20 spin-polarized electrons in a two-dimensional parabolic dot

N = 20 spin-polarized electrons have H = Σ½(pᵢ² + rᵢ²) + ΣV(rᵢⱼ) on ℝ², in oscillator units, with V = 1/r for each of 190 pair distances r. The ratio of the oscillator length to the effective Bohr radius is thus 1. E is the ground-state energy.

Bounds are rounded outwards (lower ones down, upper ones up), and the constants in the tangent and Onsager bounds in the safe direction. Gaps come from the printed numbers.

Filling shells gives 1 × 1 + 2 × 2 + 3 × 3 + 4 × 4 + 5 × 5 + 5 × 6 = 85 for V = 0, of which 84 is internal. Keeping fractions x of the internal kinetic energy and y of the trap leaves 84√(xy).

Tangent: convexity in r² gives 1/r ≥ 3/(2 × 3.5) − r²/(2 × 3.5³). Over 190 pairs that uses 20 × 1/3.5³ ≤ 0.46648 of the trap, so E ≥ 1 + 84√0.53352 + 285/3.5, at least 143.78.

Pairs: give them 0.05 of the kinetic energy and 0.5 of the trap, as 0.1p²/20 + 0.5r²/40 + 1/r each. Its levels are certified to be at least 0.4527 in odd states. So E ≥ 1 + 84√(0.95 × 0.5) + 190 × 0.4527 ≥ 144.90. Giving them everything, as Hall and Post do, yields 125.03.

Onsager: centre a countercharge 20 on the centre of mass, ρ = 0, with surface density ∝ √(4.55² − ρ²). In the plane its potential is at least 15π(1 − ρ²/41.405)/4.55, and its self-energy is 120π/4.55. Spreading each electron on a sphere of radius 4.55/√60 costs at most √60/4.55. As field energy is positive, ΣV + 0.50028 × ½Σρᵢ² ≥ 1 × (124.282 − 34.049) up to rounding, so E ≥ 1 + 84√0.49972 + 90.233, at least 150.61.

From above, average the C(6, 5) determinants of least quanta at internal frequency Ω. By relative quanta q, with 1/r in units of √(πΩ/2):
q | pairs | ⟨1/r⟩ | product
1 | 7775/128 | 1/2 | 30.371
3 | 1945/32 | 3/8 | 22.793
5 | 2685/64 | 5/16 | 13.110
7 | 665/32 | 35/128 | 5.682
9 | 735/128 | 63/256 | 1.413
The sum is 73.369, so the energy is 1 + 42(Ω + 1/Ω) + 91.954√Ω, and Ω = 0.65 gives E ≤ 167.06.

Relative to the shift 167.06 − 85, the gaps are 28% for the tangent, 27% for pairs and 20% for Onsager, so 150.61 ≤ E ≤ 167.06.

For other N:
N | free | tangent point | tangent bound | radius | Onsager | Ω | upper
10 | 30 | 2.9 | 46.55 | 3.9 | 45.72 | 0.71 | 52.22
19 | 79 | 3.45 | 132.52 | 4.5 | 138.16 | 0.66 | 153.58
21 | 91 | 3.55 | 155.29 | 4.6 | 163.40 | 0.65 | 180.87
40 | 240 | 4.25 | 441.69 | 5.4 | 490.16 | 0.6 | 530.10